Classical Heisenberg spins on the hexagonal diamond lattice, with J₁, J₁′, J₂ and J₂′

The infinite hexagonal diamond lattice has sites (1,0,−1), (0,0,0), (0,0,3), (1,0,4), repeated with periods (1,1,0), (−1,2,0) and (0,0,8), with metric R² = 8x² + 8xy + 8y² + z². Each site has a classical unit vector S in three dimensions, and H = Σ J Sᵢ·Sⱼ, counting each pair once, with couplings labelled by symmetry class.

class | R² | example | pairs per site
1 | 9 | (1,0,−1) to (0,0,0), Δz = ±1 | 3/2
1′ | 9 | (0,0,0) to (0,0,3), Δz = ±3 | 1/2
2 | 24 | (0,0,0) to (1,1,0), Δz = 0 | 3
2′ | 24 | (0,0,0) to (1,0,4), Δz = ±4 | 3

Bound the ground-state energy per site, E₀, for (J₁, J₁′, J₂, J₂′) = (−20, −5, −6, 5), (10, 8, 4, −3), (10, 3, −3, 1) and (20, 22, −2, 5).

Decimal bounds are rounded outwards (lower ones down, upper ones up). Gaps come from the printed bounds.

The Luttinger–Tisza method relaxes |S| = 1 on every site to ⟨|S|²⟩ = 1 on average. The energy is then a quadratic form in Fourier modes, so E₀ ≥ min λ(k), where λ is the lowest eigenvalue of Λ = ½ Σ J e^(ik·r), summed over the separations r from one sublattice to another. Here k·r = ux + vy + wz, and the sublattices are those of (0,0,0), (0,0,3), (1,0,4) and (1,0,−1). The nonzero upper entries are
Λ₁₁ = Λ₂₂ = Λ₃₃ = Λ₄₄ = J₂(cos(2u−v) + cos(u+v) + cos(u−2v))
Λ₁₂ = Λ₃₄ = (1/2)J₁′ e^(3iw)
Λ₁₃ = Λ₂₄ = (1/2)J₂′(e^(i(u+4w)) + e^(i(u−4w)) + e^(i(−v+4w)) + e^(i(−v−4w)) + e^(i(−u+v+4w)) + e^(i(−u+v−4w)))
Λ₁₄ = (1/2)J₁(e^(i(u−w)) + e^(i(−v−w)) + e^(i(−u+v−w)))
Λ₂₃ = (1/2)J₁(e^(i(u+w)) + e^(i(−v+w)) + e^(i(−u+v+w)))

Symmetric points of the zone, with some exact eigenvalues, are:
k₁ = (0°, 0°, 0°): (J₁′ + 6J₂ − 3J₁ − 6J₂′)/2, (3J₁ − J₁′ + 6J₂ − 6J₂′)/2, (6J₂ + 6J₂′ − 3J₁ − J₁′)/2, (3J₁ + J₁′ + 6J₂ + 6J₂′)/2
k₂ = (0°, 0°, 22.5°)
k₃ = (120°, 0°, 0°): (−J₁′ − 3J₂)/2 (×2), (J₁′ − 3J₂)/2 (×2)
k₄ = (60°, −60°, 0°): (J₁ − J₁′ − 2J₂ − 2J₂′)/2, (J₁′ − J₁ − 2J₂ − 2J₂′)/2, (2J₂′ − J₁ − J₁′ − 2J₂)/2, (J₁ + J₁′ − 2J₂ + 2J₂′)/2
k₅ = (120°, 0°, 22.5°): (−J₁′ − 3J₂)/2 (×2), (J₁′ − 3J₂)/2 (×2)
k₆ = (120°, 60°, 22.5°)

For (−20, −5, −6, 5), in terms of each class's mean C = ⟨Sᵢ·Sⱼ⟩, the energy per site is E = −30C₁ − (5/2)C₁′ − 18C₂ + 15C₂′ ≥ −131/2. A squared sum of the spins a, b, c, … of a cluster is never negative, and averaging it over the cluster's symmetry images constrains these means. Brackets give the classes of its pairs. Elaborate squares can do better than simple ones, but are listed only where they match the best bound from λ.
On the triangle a (1,0,−1), b (0,0,0), c (0,0,3) [ab in class 1; bc in 1′; ac in 2′], ⟨|2a − b + c|²⟩ = 6 − 4C₁ − 2C₁′ + 4C₂′, so L₁ = 3 − 2C₁ − C₁′ + 2C₂′ ≥ 0. So E + 121/2 = (5/2)L₁ + 25(1 − C₁) + 18(1 − C₂) + 10(1 + C₂′) ≥ 0.
In floating point, λ = −121/2, −48.1040, 13/2, −13/2, 13/2, −4.3078 at the symmetric points. The least found is −121/2, at k₁.
Collinear spins at azimuth k·r + φ on the site at r (one φ for each sublattice), with k = (0°, 0°, 0°), φ = (0°, 180°, 180°, 0°), all at polar angle 90° (as whenever none is given), have C = (1, −1, 1, −1) and E = −121/2. So E₀ = −121/2. Relative to the size of the upper bound, the gaps were 8.3% (bonds) and 0 (squares). The lower bound used only ⟨|S|²⟩ = 1, so it holds for every mode. The uniform mode has eigenvalue −71/2, so at magnetization M, E ≥ −121/2 + 25M², and a field h ≥ 50, which adds −hM, saturates the spins.

For (10, 8, 4, −3), E = 15C₁ + 4C₁′ + 12C₂ − 9C₂′ ≥ −40.
On the regular tetrahedron a (2,−1,0), b (0,0,0), c (1,1,0), d (1,0,4) [ab, ac, bc in 2; ad, bd, cd in 2′], L₂ = ⟨|a + b + c − 2d|²⟩ = 7 + 6C₂ − 12C₂′ ≥ 0.
On the tetrahedron a (1,0,−1), b (2,−1,0), c (0,0,0), d (1,1,0) [ab, ac, ad in 1; bc, bd, cd in 2], L₃ = ⟨|2a + b + c + d|²⟩ = 7 + 12C₁ + 6C₂ ≥ 0. So E + 18 = (3/4)L₂ + (5/4)L₃ + 4(1 + C₁′) ≥ 0.
Here λ = −16, −3.5242, −10, −16, −10, −10.4031 at the symmetric points. The least found is −18, at k = (60°, 0°, 0°).
Coplanar spins with k = (0°, 60°, 0°), φ = (0°, 180°, 0°, 180°) have C = (−2/3, −1, 1/6, 2/3) and E = −18. So E₀ = −18. The gaps were 122% (bonds) and 0 (squares).

For (10, 3, −3, 1), E = 15C₁ + (3/2)C₁′ − 9C₂ + 3C₂′ ≥ −57/2.
On the sites of L₁, ⟨|2a + b + c|²⟩ = 6 + 4C₁ + 2C₁′ + 4C₂′, so L₄ = 3 + 2C₁ + C₁′ + 2C₂′ ≥ 0. So E + 51/2 = (3/2)L₄ + 12(1 + C₁) + 9(1 − C₂) ≥ 0.
Here λ = −51/2, −24.0748, 3, −5/2, 3, −2.2202 at the symmetric points. The least found is −51/2, at k₁.
Collinear spins with k = (0°, 0°, 0°), φ = (0°, 0°, 180°, 180°) have C = (−1, 1, 1, −1) and E = −51/2. So E₀ = −51/2. The gaps were 12% (bonds) and 0 (squares).

For (20, 22, −2, 5), E = 30C₁ + 11C₁′ − 6C₂ + 15C₂′ ≥ −62.
On the tetrahedron a (0,−1,−1), b (1,0,−1), c (0,0,0), d (0,0,3) [ac, bc in 1; cd in 1′; ab in 2; ad, bd in 2′], L₅ = ⟨|a + b + 2c + d|²⟩ = 7 + 8C₁ + 4C₁′ + 2C₂ + 4C₂′ ≥ 0. So E + 167/4 = 4L₄ + (7/4)L₅ + 8(1 + C₁) + (19/2)(1 − C₂) ≥ 0.
Here λ = −40, −37.9531, −8, −14, −8, −12.8661 at the symmetric points. The least found is −40.2045, at k = (0°, 0°, 8.9°). A grid of N steps along each reciprocal period misses at most B(2π/N)²/8, where B sums bounds on Λ's second derivatives in those phases. With B = 2161/64, the grids N = 8, 64, 8192 (refined only where needed, in interval arithmetic) have the least λ = −40.1504, −40.2040, −40.2045, and so prove E₀ ≥ −42.8, −40.245, −40.2046, in 0.2 s.
Coplanar spins with k = (0°, 0°, 8.9°), φ = (0°, 25.8°, 180°, −154.2°) have C = (−0.956814, 0.608761, 1, −0.813101) and E ≤ −40.2045. So −40.2046 ≤ E₀ ≤ −40.2045. The gaps were 54% (bonds), 3.8% (squares) and 0.00025% (Luttinger–Tisza, all from the grid and rounding).